Temple's bound for HeH₅⁶⁺ as a piece of the face-centred cubic lattice

Nuclei 1–6, of charges 2, 1, 1, 1, 1, 1, are fixed at (0,0,0), (0,1,1), (1,0,1), (1,1,0), (1,2,1) and (2,1,1), in units of 1.2/√2. An electron in ℝ³, at distances r₁, …, r₆ from them, has H = −½Δ − 2/r₁ − 1/r₂ − … − 1/r₆ in atomic units. We enclose its ground energy E from a trial function's mean ⟨H⟩ and variance σ².

Bounds are rounded outwards (lower ones down, upper ones up), and gaps come from the printed numbers. Each basis's ⟨H⟩ and Eckart's numerator are rounded up, and ρ and Eckart's denominator down.

The point group Cs makes the sites within {2,3} and {5,6} equivalent. The distances, which the sums use unrounded, are
site | to 1 | to 2 | to 3 | to 4 | to 5 | to 6 | others' charge/distance, summed | ⟨H⟩ in its 1s orbital
1 | 0 | 1.2 | 1.2 | 1.2 | 2.08 | 2.08 | 3.46 | −5.39
2 | 1.2 | 0 | 1.2 | 1.2 | 1.2 | 1.70 | 4.76 | −4.37
4 | 1.2 | 1.2 | 1.2 | 0 | 1.2 | 1.2 | 5.00 | −4.50
5 | 2.08 | 1.2 | 1.70 | 1.2 | 0 | 1.2 | 4.05 | −3.95

The ground state has no node, so the group leaves it unchanged, and all trial functions below are invariant too. If ρ is at most the next level of that symmetry, then ⟨(H−E)(H−ρ)⟩ ≥ 0, so E ≥ ⟨H⟩ − σ²/(ρ − ⟨H⟩) once ⟨H⟩ < ρ. Birman–Schwinger with N Sturmian shells on each of the 6 sites and a bounded tail certifies these floors under the first three such levels:
N | lowest | second | third | time
2 | −6.98 | −5.67 | −4.69 | 20 ms
4 | −6.08 | −4.84 | −3.86 | 20 ms
6 | −6.01 | −4.72 | −3.83 | 70 ms
8 | −6.00 | −4.70 | −3.82 | 0.4 s
10 | −5.985 | −4.681 | −3.817 | 1.7 s
So take ρ = −4.69.

As a first trial function u, add up
10e^(−3r₁²);
e^(−0.4rᵢ²) + 4e^(−3rᵢ²) for i = 2,3;
e^(−0.4r₄²) + 5e^(−3r₄²);
2e^(−3rᵢ²) for i = 5,6.
With T = −½Δ and V = T − H, normalized u has ⟨T⟩ = 1.466, ⟨V⟩ = 7.147, ‖Tu‖² = 7.72, 2⟨Tu,Vu⟩ = 30.20 and ⟨V²⟩ = 59.33. So ⟨H⟩ is in [−5.682, −5.681] and σ² = ‖Hu‖² − ⟨H⟩² ≈ 7.72 − 30.20 + 59.33 − 32.27, from unrounded integrals, is at most 4.58, which gives E ≥ −5.682 − 4.58/0.991 ≥ −10.4.

Now give each site Gaussians with exponents 0.08×2.5ʲ, j = 0–31 for s, 1–10 for p, 1–6 for d and 2–4 for f, and keep their combinations of that symmetry; the interval integrals take 10 s. Temple uses the Ritz vector, and Lehmann's bound is Temple's maximized over the basis, which grows in j or in angular momentum, whichever gives the smaller σ². The split is the percentage of σ² within 0.06 of a site, from 0.06 to 0.6, and beyond 0.6 (uncertified).
basis | size | ⟨H⟩ | σ² ≤ | split | Temple | Lehmann | its gap/(−E)
s, j≤3 | 16 | −5.784 | 3.14 | 32/52/16 | −8.66 | −7.89 | 35%
s, j≤6 | 28 | −5.903 | 2.39 | 69/20/11 | −7.88 | −7.05 | 19%
s, j≤10 | 44 | −5.907 | 0.850 | 46/24/30 | −6.61 | −6.48 | 9.6%
sp, j≤10 | 144 | −5.975 | 0.398 | 92/5/3 | −6.29 | −6.12 | 2.4%
sp, j≤15 | 164 | −5.9760 | 0.0698 | 59/25/16 | −6.031 | −6.015 | 0.65%
sp, j≤20 | 184 | −5.9760 | 0.0340 | 17/51/32 | −6.003 | −5.996 | 0.33%
spd, j≤20 | 280 | −5.97750 | 0.00491 | 82/10/8 | −5.9814 | −5.9809 | 0.057%
spd, j≤25 | 300 | −5.977502 | 0.00143 | 36/36/28 | −5.97862 | −5.97837 | 0.015%
spdf, j≤25 | 366 | −5.977530 | 0.000479 | 87/7/6 | −5.97791 | −5.97788 | 0.0059%
spdf, j≤31 | 390 | −5.9775308 | 0.000102 | 38/36/26 | −5.977611 | −5.977595 | 0.0011%
In the last row Temple's bound is 0.000102/1.29 ≈ 7.9×10⁻⁵ under ⟨H⟩, and beats the Sturmian floor −5.985.

Raising the top exponent from 763 to 74506 divides σ² by 5.7 and lifts Temple's bound by 0.26, while the unrounded ⟨H⟩ moves by 2×10⁻⁵. A missing cusp costs variance in proportion to (charge × ψ)² at the site. The best ψ has |ψ| = 1.1 at {1}, |ψ| = 0.47 at {2,3}, |ψ| = 0.54 at {4} and |ψ| = 0.20 at {5,6}, which, counting every site, predicts shares of 86%, 8%, 5% and 1%; within 0.06 of the sites, the row sp, j≤10 has 86%, 8%, 5% and 1% (rounded to total 100%). In the row sp, j≤10, Lehmann's vector cuts Temple's error, measured from −5.9775308, 2.2-fold although only 72% of it is the wanted state; 28% is the last row's second Ritz state, at −4.67.

Leaving out some of the 390 functions moves the two unrounded bounds as follows:
left out | ⟨H⟩ rises by | Lehmann falls by
j>10 | 1.8×10⁻⁵ | 0.12
exponents up to 0.2 | 5.5×10⁻⁷ | 4.1×10⁻⁶
p | 0.0014 | 0.027
d | 0.00092 | 0.0093
f | 2.8×10⁻⁵ | 0.00049
those on {1} | 0.065 | 0.040
those on {2,3} | 0.011 | 0.12
those on {4} | 0.0055 | 0.042
those on {5,6} | 0.0021 | 0.0037

With ρ = −5.67 from N = 2, Temple's last gap would be 0.00033 in place of 7.9×10⁻⁵. Lehmann's method with two levels under ρ = −3.82 gives E ≥ −5.977570. Its floor for the second level of this symmetry, with the second Ritz value, puts that level in [−4.668374, −4.668274], which is [1.30915, 1.30930] above E. By Eckart's inequality, at most (⟨H⟩ − E)/(ρ − E) ≤ 4.0×10⁻⁵/1.28 ≤ 3.2×10⁻⁵ of the last Ritz vector's squared norm lies outside the true state. Altogether −5.97757 ≤ E ≤ −5.9775308.